Replacing the long-range repulsion in a C₁₀H₁₀ non-Kekulé diradical with one square by a short-range lower bound

The molecule is C₁₀H₁₀, with the SMILES [CH2]C([CH2])=C1C=C(C=C)C1=C. Its 10 carbons, numbered in that order, have one π orbital each, and the 10 bonds are 1–2–3, 4–5–6–7–8, 9–10, 2–4, 4–9 and 6–9. The Hamiltonian is H = −t Σ hᵢⱼ + U Σ nᵢ↑nᵢ↓ + Σ Vᵢⱼ(nᵢ − 1)(nⱼ − 1), where hᵢⱼ = Σσ (c†ᵢσ cⱼσ + h.c.) hops along a bond. Here t = 2.4 eV and U = 11.26 eV. The geometry is idealized as flat, with bonds of 1.4 Å, regular rings, radial bonds from the rings and 120° angles in the chains; 1–2–4–5 and 9–6–7–8 are trans. The last sum has each pair of atoms once. At r Å apart, Vᵢⱼ is Ohno's form U/√(1 + (Ur/14.4)²) rounded to 0.01 eV, which at the shortest distances gives 7.59 eV at 1.40 Å, 6.11 eV at 1.98 Å and 5.25 eV at 2.425 Å.

E₀ is the lowest energy of this finite Pariser–Parr–Pople model with 10 π electrons. How much of the repulsion can a short-range model keep, while staying below it as an operator?

Bounds are rounded outwards (lower ones down, upper ones up), and the uniform repulsion W is rounded down. Errors come from the printed numbers.

Up to one-body terms the repulsion is ½Σᵢⱼ Vᵢⱼnᵢnⱼ, with Vᵢᵢ = U. Some of its rows are:
atom 1: 11.26, 7.59, 5.25, 5.25, 3.60, 3.24, 2.50, 2.13, 4.30, 4.06
atom 2: 7.59, 11.26, 7.59, 7.59, 4.99, 3.98, 2.91, 2.50, 4.99, 3.98
atom 3: 5.25, 7.59, 11.26, 5.25, 4.30, 3.24, 2.50, 2.28, 3.60, 2.93
atom 4: 5.25, 7.59, 5.25, 11.26, 7.59, 6.11, 3.98, 3.24, 7.59, 4.99
atom 5: 3.60, 4.99, 4.30, 7.59, 11.26, 7.59, 4.99, 4.30, 6.11, 3.98
atom 6: 3.24, 3.98, 3.24, 6.11, 7.59, 11.26, 7.59, 5.25, 7.59, 4.99
atom 7: 2.50, 2.91, 2.50, 3.98, 4.99, 7.59, 11.26, 7.59, 4.99, 3.98
atom 8: 2.13, 2.50, 2.28, 3.24, 4.30, 5.25, 7.59, 11.26, 3.60, 2.93

Put xᵢ = nᵢ − 1, so that Σxᵢ = 0; all eigenvalues below are on such neutral vectors. If V − W is positive semidefinite on them, dropping ½x·(V − W)x can only lower the energy. This is Onsager's argument, and it leaves the repulsion W and a one-body potential. The simpler model's ground state, tried in the full H, also gives an upper bound. A uniform on-site W can be as large as V's least eigenvalue, 1.647 eV, whose charge pattern is (0.09, −0.33, 0.11, 0.50, −0.34, 0.44, −0.21, 0.07, −0.49, 0.16). With W = 1.64 eV, the dropped term's mean in H's numerical ground state is spread over V's eigenvectors as follows.

eigenvalue v | ⟨x²⟩ along it | ½(v − 1.64)⟨x²⟩
1.647 | 0.6134 | 0.002
2.221 | 0.5723 | 0.166
2.953 | 0.5724 | 0.376
3.921 | 0.4546 | 0.518
4.628 | 0.3745 | 0.560
5.707 | 0.2360 | 0.480
8.661 | 0.2111 | 0.741
10.975 | 0.0894 | 0.417
17.203 | 0.0553 | 0.430

A small semidefinite program then chooses, for each of three ranges, a W that is positive semidefinite on neutral vectors and makes that mean nearly least, and V − W ⪰ 0 is checked exactly after rounding. The table has each entry where some W isn't 0.

atom or pair | V | W on-site | W up to one bond | W up to two bonds
1 | 11.26 | 4.72 | 5.28 | 6.43
2 | 11.26 | 0.67 | 4.50 | 5.94
3 | 11.26 | 5.30 | 5.71 | 7.33
4 | 11.26 | 1.99 | 3.54 | 6.97
5 | 11.26 | 1.99 | 4.43 | 5.04
6 | 11.26 | 1.61 | 3.76 | 6.58
7 | 11.26 | 0.83 | 5.06 | 5.95
8 | 11.26 | 5.22 | 6.50 | 8.03
9 | 11.26 | 0.45 | 3.05 | 5.91
10 | 11.26 | 5.02 | 6.36 | 6.50
1–2 | 7.59 | 0 | 1.63 | 2.89
2–3 | 7.59 | 0 | 1.60 | 3.18
2–4 | 7.59 | 0 | 1.28 | 3.27
4–5 | 7.59 | 0 | 0.99 | 2.54
4–9 | 7.59 | 0 | 0.55 | 3.12
5–6 | 7.59 | 0 | 1.03 | 2.45
6–7 | 7.59 | 0 | 1.38 | 3.02
6–9 | 7.59 | 0 | 0.76 | 2.84
7–8 | 7.59 | 0 | 2.29 | 3.51
9–10 | 7.59 | 0 | 1.66 | 2.63
1–3 | 5.25 | 0 | 0 | 1.44
1–4 | 5.25 | 0 | 0 | 1.67
2–5 | 4.99 | 0 | 0 | 0.35
2–9 | 4.99 | 0 | 0 | 0.47
3–4 | 5.25 | 0 | 0 | 1.57
4–6 | 6.11 | 0 | 0 | 1.78
4–10 | 4.99 | 0 | 0 | 1.20
5–7 | 4.99 | 0 | 0 | −0.04
5–9 | 6.11 | 0 | 0 | 1.23
6–8 | 5.25 | 0 | 0 | 1.73
6–10 | 4.99 | 0 | 0 | 0.88
7–9 | 4.99 | 0 | 0 | 0.38

Each interacting model's energy is certified by Barta's inequality in Lieb's cone of spin-reflection-positive states, in about 0.2 s. The best determinant found, with Sᶻ = 1, gives −18.482 eV, which is 1.131 eV above the last row's upper bound. Errors are measured from that bound, as shares of this correlation energy.

W | largest eigenvalue of V − W | dropped term's mean in H's state | Σ⟨nᵢ↑nᵢ↓⟩ in the simpler model | E₀ ≥ | E₀ ≤ | lower bound's error
none (Hartree) | 17.20 | 6.297 | degenerate | −27.562 | – | 703%
uniform on-site | 15.56 | 3.690 | 2.01 | −24.048 | −18.654 | 392%
on-site | 14.55 | 2.425 | 1.81 | −22.483 | −19.031 | 254%
up to one bond | 9.57 | 1.004 | 1.69 | −20.716 | −19.497 | 98%
up to two bonds | 5.00 | 0.496 | 1.64 | −20.137 | −19.584 | 46%
all of V | 0.00 | 0.000 | 1.59 | −19.614 | −19.613 | –

Cutting V off in the fluctuations x, while keeping the one-body potential, isn't safe. Taking U alone or U and the bonds' Vᵢⱼ as W leaves least eigenvalues of −9.61 and −10.50 eV in V − W, and gives energies of about −11.506 and −25.137 eV, the first of which is above E₀.